# Aronszajn's intermediate Hamiltonians, which keep a few squares of a positive perturbation: one C–H σ bond and two unpaired electrons of triplet formamidine

Triplet formamidine (CH₄N₂, SMILES NC=N, with its heavy atoms numbered from the left). Bond lengths in Å: C–H6 1.09. We keep 4 electrons in 4 localized ROHF/cc-pVDZ orbitals of the triplet, and freeze the other 20. Filled in the mean field: 1 = σ(C–H6). Half filled: 2 = p(N3), 3 = sp(C). Empty: 4 = σ*(C–H6). The exchange integrals (pq|pq) listed below are rounded up, to keep the repulsion positive.

H = Σ h_pq E_pq + ½ Σ (pq|rs) (E_pq E_rs − δ_qr E_ps), where E_pq = a†_p↑ a_q↑ + a†_p↓ a_q↓. It is defined by these rounded integrals, in units of 5 millihartree, with h_pq = h_qp and (pq|rs) = (qp|rs) = (rs|pq). Any others are zero.
h11 = −422, h22 = −277, h33 = −299, h44 = −238, h12 = −2, h13 = −3, h14 = −29, h23 = 3, h24 = 6, h34 = −3
(11|11) = 139, (11|22) = 59, (11|33) = 89, (11|44) = 127, (22|22) = 129, (22|33) = 66, (22|44) = 59, (33|33) = 105, (33|44) = 89, (44|44) = 127
(12|12) = 3, (13|13) = 8, (14|14) = 30, (23|23) = 1, (24|24) = 2, (34|34) = 6
(11|12) = 9, (11|13) = −3, (11|14) = 4, (11|24) = −4, (11|34) = 5, (22|12) = −9, (22|14) = 7, (22|24) = 7, (22|34) = −3, (33|12) = 2, (33|13) = 7, (33|14) = 19, (33|23) = 1, (33|24) = 1, (44|12) = 8, (44|13) = −4, (44|14) = 2, (44|24) = −4, (44|34) = 4
(12|14) = −2, (12|24) = −1, (12|34) = 2, (13|14) = 4, (13|23) = 1, (13|24) = 1, (13|34) = 3, (14|23) = 1, (14|24) = 4, (14|34) = −4, (24|34) = −1

Proved bounds are rounded outwards, and the gaps between them come from the printed numbers. Means, estimates and other approximate numbers below are rounded one at a time, so a list of them can miss its exact total in the last digit, and one that shows as zero may just be small.

Let E be the lowest energy of 4 electrons in a triplet. The plan is to write H = B + V, where B's spectrum is known and V is positive, and then to keep just enough of V. We use the whole space to decide what to keep. But the proof needs V's action on only a few states, so it also works when there are infinitely many, provided that B has only finitely many levels, and no continuum, below E. Write n1 = E_11, T12 = E_12 + E_21 and so on.

## A trial state

H is small enough to diagonalize numerically, so we use the ground state and its energy to choose a short trial state, allowing up to nine configurations and 30 determinants in all. For an upper bound, mix these configurations, where |2↑↑0⟩ means a†_1↑ a†_1↓ a†_2↑ a†_3↑ acting on the vacuum, and so on:
φ1 = |2↑↑0⟩
φ2 = |0↑↑2⟩
φ3 = |↑↑↑↓⟩ − 2|↑↑↓↑⟩ + |↑↓↑↑⟩
φ4 = |↑↑02⟩
φ5 = |↑0↑2⟩
φ6 = |0↑2↑⟩
φ7 = |02↑↑⟩
φ8 = |↑20↑⟩
The determinant |2↑↑0⟩ has the energy −2·422 − 277 − 299 + 139 + 2·59 + 2·89 + 66 − 3 − 8 − 1 = −931. By the Slater–Condon rules, the lower triangle of ⟨φi|H + 931|φj⟩ is
φ1: 0
φ2: 30, 359
φ3: 8, −10, 932
φ4: −4, 7, 5, 279
φ5: −4, 11, −2, 4, 338
φ6: −4, 2, 12, 3, −2, 283
φ7: −2, 10, −4, −1, −1, −4, 299
φ8: −2, 1, −9, −5, 0, −1, −3, 174
Take ψ = 200 φ1 − 17 φ2 − 2 φ3 + 3 φ4 + 3 φ5 + 3 φ6 + 2 φ7 + 2 φ8. Then ⟨ψ|H + 931|ψ⟩ = −114151 and ⟨ψ|ψ⟩ = 40348, so E ≤ −931 − 114151/40348 ≤ −933.82.

## Choosing the solvable part

Taking V to be the whole repulsion would leave a lowest energy of about −1430, which is far too low. So put only the repulsion of the density's fluctuation into V. That is ½ Σ (pq|rs) δE_pq δE_rs, with each δE measured from its mean in φ1, and an exact Cholesky factorization shows that it is a sum of squares. What it leaves of H is
−757 − 86 n1 − 31.5 n2 − 10 n3 + 81.5 n4 + 6.5 T12 − 2 T13 + T14 + 4 T23 + 5.5 T24
Squaring a_p ± a_q and its adjoint bounds each ±T_pq by n_p + n_q, by 4 − n_p − n_q, and so by 2. Use the first if φ1 has fewer than two electrons in p and q, the second if it has more, and otherwise 2. Putting those squares into V too leaves
B = −801 − 77.5 n1 − 30.5 n2 − 8 n3 + 76 n4

From here on, measure energies from −931, so that the upper bound from ψ is −2.82. With the occupations written in a row, the lowest of B's 15 triplet levels are
−63.5 for 2110, −16.5 for 1210, 6 for 1120, 20.5 for 2101, 43 for 2011
Each square that we keep will have rank one, so adding it to B can lift only one level past a given energy. So a tight bound needs a square for each level of B below E. If no level lies between E and the energy of ψ, that is two squares.

## Keeping one square

Since V = H − B is positive, the Cauchy–Schwarz inequality gives V ≥ V|ψ⟩⟨ψ|V/⟨ψ|V|ψ⟩. More generally, for several states u,
V ≥ Σ V|u_j⟩ (S⁻¹)_jk ⟨u_k|V, with S_jk = ⟨u_j|V|u_k⟩,
because the difference is (1 − R)† V (1 − R), for R = Σ |u_j⟩ (S⁻¹)_jk ⟨u_k|V. Call B plus the right-hand side H′. It acts on each u just as H does, so it is best to start with a good trial state.
For the normalized ψ, V has a mean of about 58.2, and Vψ has a length of about 64.1, with 89% of its weight on 2110 and 10% on 0112, leaving out any smaller parts.

The lowest levels of H′ are now about −16.50, −3.09 and 6.23. In its lowest state, the part of V that has been left out has a mean of about 128.44.

## The second square

Let w be the lowest state of H′, normalized, and V′ the part of V that is left out. Adding a state χ to the u raises the energy of w by ⟨χ|V′|w⟩²/⟨χ|V′|χ⟩, but the lowest level can't rise past the present second one. For each new square, we evaluate that formula for every configuration of up to six determinants that the u don't already span. The leading candidates are those in the top three, either by that formula or by their weight in w. Here are the leading candidates out of 15 configurations, with computed values.

|2↑↑0⟩: weight 0.000 in w, raises its energy by 0.10, new lowest level −16.43
|↑2↑0⟩: weight 1.000 in w, raises its energy by 128.44, new lowest level −3.10
|↑↓↑↑⟩ − |↓↑↑↑⟩: weight 0.000 in w, raises its energy by 1.38, new lowest level −15.77
3|↑↑↑↓⟩ − |↑↑↓↑⟩ − |↑↓↑↑⟩ − |↓↑↑↑⟩: weight 0.000 in w, raises its energy by 1.41, new lowest level −15.79
|0↑↑2⟩: weight 0.000 in w, raises its energy by 0.16, new lowest level −16.39

Take χ1 = |↑2↑0⟩. For the normalized χ1, V has a mean of about 128.5, and Vχ1 has a length of about 129.9, with 98% of its weight on 1210, leaving out any smaller parts.

The lowest levels of H′ are now about −3.10, 6.21 and 20.50. In its lowest state, the part of V that has been left out has a mean of about 2.10.
The lowest level is now within about 12% of the upper bound, which is our rule for stopping.

## Proving the bound

Completing squares in two different orders shows that the number of levels of H′ below L is the number of levels of B below L, less the number of negative eigenvalues of the Weinstein–Aronszajn matrix
W_jk = S_jk + ⟨u_j|V (B − L)⁻¹ V|u_k⟩.
Take L = −3.1, which has two levels of B below it. With the states as written, and not normalized, the lower triangle of W is about
ψ: −434
χ1: −656, −1098
Gaussian elimination in exact arithmetic, on the unrounded matrix, gives pivots of about −434 and −106, of which two are negative. So H′ has no level below L, and E ≥ −931 − 3.1 = −934.1.

## Result

So −934.10 ≤ E ≤ −933.82 is proved for this Hamiltonian. The window is 0.28 wide (about 1.4 millihartree), against the 2.82 by which the upper bound lies below the mean-field determinant. Diagonalizing in floating point gives E ≈ −933.87, which isn't part of the proof.

# The same method for one N–H σ bond and one N–O σ bond of hydroxylamine with its N–O bond stretched to 2.15 Å

Hydroxylamine (H₃NO, SMILES NO), with its N–O bond stretched from 1.43 to 2.15 Å. Bond lengths in Å: N–H3 1.02. We keep 4 electrons in 4 localized RHF/6-31G* orbitals, and freeze the other 14. Filled in the mean field: 1 = σ(N–H3), 2 = σ(N–O). Empty: 3 = σ*(N–O), 4 = σ*(N–H3). The exchange integrals (pq|pq) listed below are rounded up, to keep the repulsion positive.

H = Σ h_pq E_pq + ½ Σ (pq|rs) (E_pq E_rs − δ_qr E_ps), where E_pq = a†_p↑ a_q↑ + a†_p↓ a_q↓. It is defined by these rounded integrals, in units of 5 millihartree, with h_pq = h_qp and (pq|rs) = (qp|rs) = (rs|pq). Any others are zero.
h11 = −471, h22 = −333, h33 = −324, h44 = −260, h12 = −9, h13 = −8, h14 = −36, h23 = −47, h24 = −4, h34 = −8
(11|11) = 157, (11|22) = 72, (11|33) = 92, (11|44) = 136, (22|22) = 104, (22|33) = 102, (22|44) = 66, (33|33) = 113, (33|44) = 84, (44|44) = 132
(12|12) = 4, (13|13) = 7, (14|14) = 34, (23|23) = 43, (24|24) = 2, (34|34) = 4
(11|12) = −1, (11|14) = 11, (11|23) = 32, (11|24) = 3, (11|34) = −1, (22|12) = 4, (22|13) = 4, (22|14) = 13, (22|23) = −12, (22|24) = −1, (22|34) = 1, (33|12) = 3, (33|13) = 3, (33|14) = 22, (33|23) = 5, (33|24) = −1, (44|12) = −2, (44|14) = 1, (44|23) = 28, (44|24) = 3, (44|34) = −1
(12|13) = 5, (12|14) = 2, (12|24) = 2, (12|34) = 3, (13|14) = 1, (13|24) = 3, (13|34) = 4, (14|23) = 12, (14|24) = −2, (14|34) = −1, (23|24) = 2, (23|34) = −2, (24|34) = 2

Let E be the lowest energy of 4 electrons in a singlet.

## A trial state

H is small enough to diagonalize numerically, so we use the ground state and its energy to choose a short trial state, allowing up to nine configurations and 30 determinants in all. For an upper bound, mix these configurations, where |2↑↓0⟩ means a†_1↑ a†_1↓ a†_2↑ a†_3↓ acting on the vacuum, and so on:
φ1 = |2200⟩
φ2 = |2020⟩
φ3 = |0202⟩
φ4 = |2↑↓0⟩ − |2↓↑0⟩
φ5 = |↑↓↑↓⟩ − |↑↓↓↑⟩ − |↓↑↑↓⟩ + |↓↑↓↑⟩
φ6 = |0022⟩
φ7 = |20↑↓⟩ − |20↓↑⟩
φ8 = |↑02↓⟩ − |↓02↑⟩
φ9 = |0220⟩
The determinant |2200⟩ has the energy −2·471 − 2·333 + 157 + 104 + 4·72 − 2·4 = −1067. By the Slater–Condon rules, the lower triangle of ⟨φi|H + 1067|φj⟩ is
φ1: 0
φ2: 43, 101
φ3: 34, 0, 377
φ4: 0, 34, 0, 174
φ5: −30, −12, −12, −20, 784
φ6: 0, 34, 43, 0, −30, 472
φ7: 4, −22, 0, −6, −32, −2, 402
φ8: 0, 30, 0, 42, −38, 10, 6, 624
φ9: 7, 4, 4, −10, 6, 2, 0, 4, 292
Take ψ = 200 φ1 − 77 φ2 − 18 φ3 + 12 φ4 + 6 φ5 + 7 φ6 − 5 φ7 + 3 φ8 − 3 φ9. Then ⟨ψ|H + 1067|ψ⟩ = −967457 and ⟨ψ|ψ⟩ = 46811, so E ≤ −1067 − 967457/46811 ≤ −1087.66.

## Choosing the solvable part

Taking V to be the whole repulsion would leave a lowest energy of about −1706, which is far too low. So put only the repulsion of the density's fluctuation into V. That is ½ Σ (pq|rs) δE_pq δE_rs, with each δE measured from its mean in φ1, and an exact Cholesky factorization shows that it is a sum of squares. What it leaves of H is
−810 − 114 n1 − 57.5 n2 − 19.5 n3 + 58 n4 − 3.5 T12 − T13 + 3 T14 − 7 T23 − T24 − 9 T34
Squaring a_p ± a_q and its adjoint bounds each ±T_pq by n_p + n_q, by 4 − n_p − n_q, and so by 2. Use the first if φ1 has fewer than two electrons in p and q, the second if it has more, and otherwise 2. Putting those squares into V too leaves
B = −848 − 110.5 n1 − 54 n2 − 28.5 n3 + 49 n4

From here on, measure energies from −1067, so that the upper bound from ψ is −20.66. With the occupations written in a row, the lowest of B's 20 singlet levels are
−110 for 2200, −84.5 for 2110, −59 for 2020, −28 for 1210, −7 for 2101, −2.5 for 1120, 18.5 for 2011
Each square that we keep will have rank one, so adding it to B can lift only one level past a given energy. So a tight bound needs a square for each level of B below E. If no level lies between E and the energy of ψ, that is four squares.

## Keeping one square

For the normalized ψ, V has a mean of about 79.3, and Vψ has a length of about 86.9, with 90% of its weight on 2200, 4.5% on 0202 and 2.5% on 2020, leaving out any smaller parts.

The lowest levels of H′ are now about −84.65, −62.03 and −28.06. In its lowest state, the part of V that has been left out has a mean of about 170.36.

## The second square

Here are the leading candidates out of 20 configurations, with computed values.

|2200⟩: weight 0.008 in w, raises its energy by 2.89, new lowest level −84.29
|2↑↓0⟩ − |2↓↑0⟩: weight 0.991 in w, raises its energy by 169.97, new lowest level −62.77
|2020⟩: weight 0.000 in w, raises its energy by 1.87, new lowest level −84.44
|0↑↓2⟩ − |0↓↑2⟩: weight 0.000 in w, raises its energy by 5.12, new lowest level −81.72

Take χ1 = |2↑↓0⟩ − |2↓↑0⟩. For the normalized χ1, V has a mean of about 171.5, and Vχ1 has a length of about 179.7, with 91% of its weight on 2110, 3.6% on 0112 and 1.8% on 2020, leaving out any smaller parts.

The lowest levels of H′ are now about −62.77, −28.09 and −21.34. In its lowest state, the part of V that has been left out has a mean of about 172.40.

## The third square

|2200⟩: weight 0.134 in w, raises its energy by 159.42, new lowest level −28.10
|2020⟩: weight 0.843 in w, raises its energy by 172.30, new lowest level −28.09
|0202⟩: weight 0.000 in w, raises its energy by 0.25, new lowest level −62.63
|0022⟩: weight 0.000 in w, raises its energy by 5.41, new lowest level −59.63

Take χ2 = |2020⟩. For the normalized χ2, V has a mean of about 160.0, and Vχ2 has a length of about 174.4, with 84% of its weight on 2020, 6.1% on 2200, 3.8% on 0022 and 1.9% on 2110, leaving out any smaller parts.

The lowest levels of H′ are now about −28.09, −21.34 and −7.02. In its lowest state, the part of V that has been left out has a mean of about 136.61.

## The fourth square

|2200⟩: weight 0.008 in w, raises its energy by 0.14, new lowest level −28.03
|2↑0↓⟩ − |2↓0↑⟩: weight 0.000 in w, raises its energy by 0.02, new lowest level −28.09
|↑2↓0⟩ − |↓2↑0⟩: weight 0.989 in w, raises its energy by 136.58, new lowest level −21.40
|↑↓20⟩ − |↓↑20⟩: weight 0.000 in w, raises its energy by 7.32, new lowest level −27.03
|02↑↓⟩ − |02↓↑⟩: weight 0.000 in w, raises its energy by 1.19, new lowest level −27.53

Take χ3 = |↑2↓0⟩ − |↓2↑0⟩. For the normalized χ3, V has a mean of about 138.0, and Vχ3 has a length of about 143.1, with 93% of its weight on 1210 and 5.0% on 1120, leaving out any smaller parts.

The lowest levels of H′ are now about −21.40, −7.05 and −4.06. In its lowest state, the part of V that has been left out has a mean of about 3.50.
The lowest level is now within about 12% of the upper bound, which is our rule for stopping.

## Proving the bound

Take L = −21.41, which has four levels of B below it. With the states as written, and not normalized, the lower triangle of W is about
ψ: −4268
χ1: 679, −581
χ2: 353, −192, −530
χ3: −3850, −142, −15.4, −5388
Gaussian elimination in exact arithmetic, on the unrounded matrix, gives pivots of about −4268, −473, −461 and −679, of which four are negative. So H′ has no level below L, and E ≥ −1067 − 21.41 = −1088.41.

## Result

So −1088.41 ≤ E ≤ −1087.66 is proved for this Hamiltonian. The window is 0.75 wide (about 3.8 millihartree), against the 20.66 by which the upper bound lies below the mean-field determinant. Diagonalizing in floating point gives E ≈ −1087.88, which isn't part of the proof.

# The same method for 5 electrons in 4 orbitals of the radical cation of difluoramine

F₂HN⁺, the radical cation of difluoramine (SMILES FNF, with its heavy atoms numbered from the left). Bond lengths in Å: N–H 1.05. We keep 5 electrons in 4 localized ROHF/6-31G orbitals of the doublet, and freeze the other 20. Filled in the mean field: 1 = σ(N–H), 2 = p(F1). Half filled: 3 = p(N). Empty: 4 = σ*(N–H). The exchange integrals (pq|pq) listed below are rounded up, to keep the repulsion positive.

H = Σ h_pq E_pq + ½ Σ (pq|rs) (E_pq E_rs − δ_qr E_ps), where E_pq = a†_p↑ a_q↑ + a†_p↓ a_q↓. It is defined by these rounded integrals, in millihartree, with h_pq = h_qp and (pq|rs) = (qp|rs) = (rs|pq). Any others are zero.
h11 = −3440, h22 = −3002, h33 = −2853, h44 = −2132, h12 = −12, h13 = 19, h14 = −320, h23 = −78, h24 = −2, h34 = −28
(11|11) = 809, (11|22) = 338, (11|33) = 596, (11|44) = 664, (22|22) = 846, (22|33) = 429, (22|44) = 296, (33|33) = 686, (33|44) = 477, (44|44) = 660
(12|12) = 6, (13|13) = 71, (14|14) = 153, (23|23) = 73, (24|24) = 3, (34|34) = 27
(11|12) = 1, (11|13) = 11, (11|14) = 95, (11|23) = 80, (11|24) = 6, (11|34) = −6, (22|12) = 3, (22|13) = 1, (22|14) = 52, (22|23) = −139, (22|24) = −14, (22|34) = 17, (33|12) = −7, (33|13) = −34, (33|14) = 139, (33|23) = 76, (33|24) = 4, (33|34) = 11, (44|12) = 2, (44|13) = 22, (44|14) = −16, (44|23) = 56, (44|24) = 6, (44|34) = −15
(12|13) = 19, (12|23) = −2, (12|24) = 2, (12|34) = 9, (13|14) = −11, (13|23) = −7, (13|24) = 8, (13|34) = 30, (14|23) = 27, (14|24) = 2, (14|34) = 21, (23|24) = 6, (24|34) = 6

Let E be the lowest energy of 5 electrons in a doublet.

## A trial state

H is small enough to diagonalize numerically, so we use the ground state and its energy to choose a short trial state, allowing up to nine configurations and 30 determinants in all. For an upper bound, mix these configurations, where |22↑0⟩ means a†_1↑ a†_1↓ a†_2↑ a†_2↓ a†_3↑ acting on the vacuum, and so on:
φ1 = |22↑0⟩
φ2 = |02↑2⟩
φ3 = |↑2↑↓⟩ − |↑2↓↑⟩
φ4 = |↑↑2↓⟩ + |↑↓2↑⟩ − 2|↓↑2↑⟩
φ5 = |↑202⟩
The determinant |22↑0⟩ has the energy −2·3440 − 2·3002 − 2853 + 809 + 846 + 4·338 + 2·596 + 2·429 − 2·6 − 71 − 73 = −10836. By the Slater–Condon rules, the lower triangle of ⟨φi|H + 10836|φj⟩ is
φ1: 0
φ2: 153, 2111
φ3: −46, 155, 1898
φ4: 81, 54, −57, 8697
φ5: −21, 46, −31, 0, 1657
Take ψ = 200 φ1 − 15 φ2 + 6 φ3 − 2 φ4 + 3 φ5. Then ⟨ψ|H + 10836|ψ⟩ = −553944 and ⟨ψ|ψ⟩ = 40330, so E ≤ −10836 − 553944/40330 ≤ −10849.7.

## Choosing the solvable part

Taking V to be the whole repulsion would leave a lowest energy of about −15920, which is far too low. So put only the repulsion of the density's fluctuation into V. That is ½ Σ (pq|rs) δE_pq δE_rs, with each δE measured from its mean in φ1, and an exact Cholesky factorization shows that it is a sum of squares. What it leaves of H is
−7055 − 1069.5 n1 − 669 n2 − 545.5 n3 − 156.5 n4 − 10.5 T12 + 11 T13 + 57.5 T14 − 101 T23 − 10 T24 + 9.5 T34
Squaring a_p ± a_q and its adjoint bounds each ±T_pq by n_p + n_q, by 4 − n_p − n_q, and so by 2. Use the first if φ1 has fewer than two electrons in p and q, the second if it has more, and otherwise 2. Putting those squares into V too leaves
B = −7680 − 1048 n1 − 557.5 n2 − 443 n3 − 166 n4

From here on, measure energies from −10836, so that the upper bound from ψ is −13.7. With the occupations written in a row, the lowest of B's 20 doublet levels are
−498 for 2210, −383.5 for 2120, −221 for 2201, −106.5 for 2111 (two states), 8 for 2021, 107 for 1220, 170.5 for 2102
Each square that we keep will have rank one, so adding it to B can lift only one level past a given energy. So a tight bound needs a square for each level of B below E. If no level lies between E and the energy of ψ, that is five squares.

## Keeping one square

For the normalized ψ, V has a mean of about 472, and Vψ has a length of about 492, with 96% of its weight on 2210 and 3.7% on 0212, leaving out any smaller parts.

The lowest levels of H′ are now about −383.5, −221.0 and −106.5. In its lowest state, the part of V that has been left out has a mean of about 823.5.

## The second square

Here are the leading candidates out of 20 configurations, with computed values.

|22↑0⟩: weight 0.000 in w, raises its energy by 1.1, new lowest level −382.8
|2↑20⟩: weight 1.000 in w, raises its energy by 823.5, new lowest level −221.0
2|↑↑2↓⟩ − |↑↓2↑⟩ − |↓↑2↑⟩: weight 0.000 in w, raises its energy by 8.9, new lowest level −379.3
|02↑2⟩: weight 0.000 in w, raises its energy by 0.0, new lowest level −383.5
|0↑22⟩: weight 0.000 in w, raises its energy by 22.1, new lowest level −369.8

Take χ1 = |2↑20⟩. For the normalized χ1, V has a mean of about 824, and Vχ1 has a length of about 846, with 95% of its weight on 2120, 3.3% on 0122 and 1.5% on 1121, leaving out any smaller parts.

The lowest levels of H′ are now about −221.0, −106.6 and −106.5. In its lowest state, the part of V that has been left out has a mean of about 799.9.

## The third square

|22↑0⟩: weight 0.000 in w, raises its energy by 0.3, new lowest level −220.8
|220↑⟩: weight 1.000 in w, raises its energy by 799.9, new lowest level −106.8
|↑202⟩: weight 0.000 in w, raises its energy by 19.4, new lowest level −212.1
|022↑⟩: weight 0.000 in w, raises its energy by 8.1, new lowest level −215.7
|02↑2⟩: weight 0.000 in w, raises its energy by 0.2, new lowest level −220.9

Take χ2 = |220↑⟩. For the normalized χ2, V has a mean of about 800, and Vχ2 has a length of about 823, with 94% of its weight on 2201 and 2.9% on 1202, leaving out any smaller parts.

The lowest levels of H′ are now about −106.8, −106.5 and −15.8. In its lowest state, the part of V that has been left out has a mean of about 1095.7.

## The fourth square

|22↑0⟩: weight 0.000 in w, raises its energy by 0.0, new lowest level −106.8
|2↑↓↑⟩ − |2↓↑↑⟩: weight 0.976 in w, raises its energy by 1074.2, new lowest level −106.5
2|2↑↑↓⟩ − |2↑↓↑⟩ − |2↓↑↑⟩: weight 0.022 in w, raises its energy by 15.8, new lowest level −106.8
|202↑⟩: weight 0.000 in w, raises its energy by 36.3, new lowest level −106.5

Take χ3 = |2↑↓↑⟩ − |2↓↑↑⟩. For the normalized χ3, V has a mean of about 1111, and Vχ3 has a length of about 1148, with 94% of its weight on 2111 and 5.6% on 2021, leaving out any smaller parts.

The lowest levels of H′ are now about −106.5, −16.3 and −0.7. In its lowest state, the part of V that has been left out has a mean of about 993.4.

## The fifth square

|22↑0⟩: weight 0.000 in w, raises its energy by 0.2, new lowest level −106.4
2|2↑↑↓⟩ − |2↑↓↑⟩ − |2↓↑↑⟩: weight 0.999 in w, raises its energy by 993.4, new lowest level −16.3
|202↑⟩: weight 0.000 in w, raises its energy by 0.1, new lowest level −106.5
|↑↓↑2⟩ − |↓↑↑2⟩: weight 0.000 in w, raises its energy by 4.6, new lowest level −104.5
2|↑↑↓2⟩ − |↑↓↑2⟩ − |↓↑↑2⟩: weight 0.000 in w, raises its energy by 3.7, new lowest level −105.0

Take χ4 = 2|2↑↑↓⟩ − |2↑↓↑⟩ − |2↓↑↑⟩. For the normalized χ4, V has a mean of about 995, and Vχ4 has a length of about 1002, with 99% of its weight on 2111, leaving out any smaller parts.

The lowest levels of H′ are now about −16.3, −0.8 and 105.8. In its lowest state, the part of V that has been left out has a mean of about 194.0.

## The sixth square

|22↑0⟩: weight 0.879 in w, raises its energy by 0.0, new lowest level −16.3
|2↑02⟩: weight 0.001 in w, raises its energy by 1.3, new lowest level −16.1
|202↑⟩: weight 0.103 in w, raises its energy by 191.7, new lowest level −14.5
|↑2↓↑⟩ − |↓2↑↑⟩: weight 0.002 in w, raises its energy by 0.3, new lowest level −16.2
|02↑2⟩: weight 0.005 in w, raises its energy by 0.0, new lowest level −16.3

Take χ5 = |202↑⟩. For the normalized χ5, V has a mean of about 1949, and Vχ5 has a length of about 1970, with 98% of its weight on 2021 and 1.9% on 2111, leaving out any smaller parts.

The lowest levels of H′ are now about −14.5, 105.8 and 168.0. In its lowest state, the part of V that has been left out has a mean of about 2.6.
The lowest level is now within about 12% of the upper bound, which is our rule for stopping.

## Proving the bound

Take L = −14.6, which has five levels of B below it. With the states as written, and not normalized, the lower triangle of W is about
ψ: 48005
χ1: −1863, −953
χ2: −1611, 58.9, −2022
χ3: −17660, 137, 1906, −18085
χ4: −5110, 48.9, 281, 1855, −58466
χ5: −94729, 1504, 6184, 28872, 1534, 169205
Gaussian elimination in exact arithmetic, on the unrounded matrix, gives pivots of about 48005, −1026, −2076, −23455, −58982 and −7288, of which five are negative. So H′ has no level below L, and E ≥ −10836 − 14.6 = −10850.6.

## Result

So −10850.6 ≤ E ≤ −10849.7 is proved for this Hamiltonian. The window is 0.9 millihartree wide, against the 13.7 by which the upper bound lies below the mean-field determinant. Diagonalizing in floating point gives E ≈ −10850.0, which isn't part of the proof.